Enclosing the natural occupation numbers of 1,4-diazabicyclo[2.2.2]octane

1,4-Diazabicyclo[2.2.2]octane, C₆H₁₂N₂, has the SMILES C1CN2CCN1CC2, whose order numbers its heavy atoms. The conformer taken has these (x, y, z) in Å and their images under x → −x and y → −y: C1 (1.20, −0.78, 0.69), N3 (0, 1.29, 0), C7 (0, −0.78, −1.38), H on C1 (1.20, −1.19, 1.71), H on C1 (2.08, −1.19, 0.18), H on C7 (−0.88, −1.19, −1.89). Ĥ is the Coulomb Hamiltonian of 10 electrons (52 more are frozen) in 9 orbitals: 4a₂² 8b₂² 5a₂² 9b₂² 11a₁² of Hartree–Fock (RHF) in 6-31G, and the span of their 4 most occupied MP2 natural virtuals. Its rounded integrals define a finite-basis problem, not the continuum one. Energies are in mEh, with totals counted from E(RHF) = −342.885 Eh. The Fock levels are 4a₂ −466 (53% on H), 8b₂ −449, 5a₂ −449, 9b₂ −416, 11a₁ −309, 7b₁ 605, 12a₁ 607, 10b₂ 823 and 13a₁ 927. Percentages are uncertified weights of orbitals on atoms (all H together) and, below, of vectors in excitations i → a of the RHF determinant (only the largest are listed).

ψ is the lowest of 1374 ¹A₁ states (in C₂v), and n₁ ≥ … ≥ n₉ are the eigenvalues of its spin-summed one-electron density matrix. Given sharp floors L under its energy and β under the next level, bound them from the energies E and occupations of trial states φ: the normalized Møller–Plesset wavefunctions through a given order. Bounds are rounded outwards. Widths are taken from the printed bounds; other table entries, intermediate steps and diagnostics use unrounded values.

As an exception, sums of occupations come from their rounded bounds. The margin (±) from Weyl's inequality is rounded up.

The second ¹A₁ level (98% 11a₁ → 12a₁), rounded down, is β = 581. A verified Cholesky factorization of Ĥ − β plus a rank-one term proves that only ψ lies below it (this step needs the whole matrix, and is not timed below). A converged Temple bound gives L ≈ −25.196. By Eckart, the angle between φ and ψ has sin²θ ≤ (E − L)/(β − L). Half of any orbital's occupation is a probability, sin²α, and no measurement separates two states by more than their angle, so α moves by at most θ. By min–max this holds for each n_k.

Order 1 lies 1.2718 above L, so θ ≤ arcsin √(1.2718/606.196) < 0.04583. Its n₆ = 0.00593 has α = 0.0545, so ψ's lies between 2 sin²(0.0545 − θ) and 2 sin²(0.0545 + θ), in [0.0001, 0.0201]. Its n₅ = 1.99354 has α = 1.5139, so ψ's lies between 2 sin²(1.5139 − θ) and 2 sin²(1.5139 + θ), in [1.978, 2]. Weyl's inequality with the trace distance gives only n₆ = 0.0059 ± 0.0917, which does not even prove it positive. The last column divides by the uncertified true n₆ = 0.0100.
φ | dimension | ms to find φ | E − L | θ ≤ | true θ (uncertified) | n₅ of φ | of ψ | n₆ of φ | of ψ | width/n₆
RHF | 1 | <0.1 | 25.2 | 0.206 | 0.11 | 2 | [1.916, 2] | 0 | [0, 0.084] | 8.4
order 1 | 70 | 1 | 1.27 | 0.0459 | 0.026 | 1.9935 | [1.978, 2] | 0.0059 | [0.0001, 0.0201] | 2.0
order 2 | 724 | 3 | 0.0899 | 0.0122 | 0.0068 | 1.9904 | [1.9867, 1.9936] | 0.0088 | [0.0059, 0.0124] | 0.65
order 3 | 1331 | 4 | 0.00681 | 0.00336 | 0.0018 | 1.9896 | [1.9885, 1.9906] | 0.0097 | [0.0087, 0.0107] | 0.20
order 4 | 1374 | 5 | 0.000541 | 0.000946 | 0.00051 | 1.9894 | [1.98908, 1.98964] | 0.0099 | [0.00965, 0.01019] | 0.054

With order 4's θ ≤ 0.000946:
occupation | φ's natural orbital | in φ | α | in ψ
n₁ | 100% 4a₂ | 1.99999 | 1.56806 | [1.999972, 1.999994]
n₂ | 100% 8b₂ | 1.99692 | 1.53155 | [1.99677, 1.99707]
n₃ | 100% 5a₂ | 1.99689 | 1.53137 | [1.99674, 1.99704]
n₄ | 100% 11a₁ | 1.99069 | 1.50250 | [1.99042, 1.99095]
n₅ | 100% 9b₂ | 1.98936 | 1.49779 | [1.98908, 1.98964]
n₆ | 100% 10b₂ | 0.00992 | 0.07048 | [0.00965, 0.01019]
n₇ | 100% 13a₁ | 0.00940 | 0.06863 | [0.00914, 0.00967]
n₈ | 100% 7b₁ | 0.00343 | 0.04144 | [0.00327, 0.00360]
n₉ | 100% 12a₁ | 0.00340 | 0.04125 | [0.00324, 0.00356]

The weak occupations, from n₆ on, add up to [0.0253, 0.0271], while 10 less the others gives [0.0253, 0.0271]. Provably none lies between 0.02 and 1.98, a common rule for choosing active orbitals. Lowering L by 0.1 would widen n₆ to [0.0066, 0.0139], by 1 to [0.001, 0.025] and by 10 to [0, 0.078].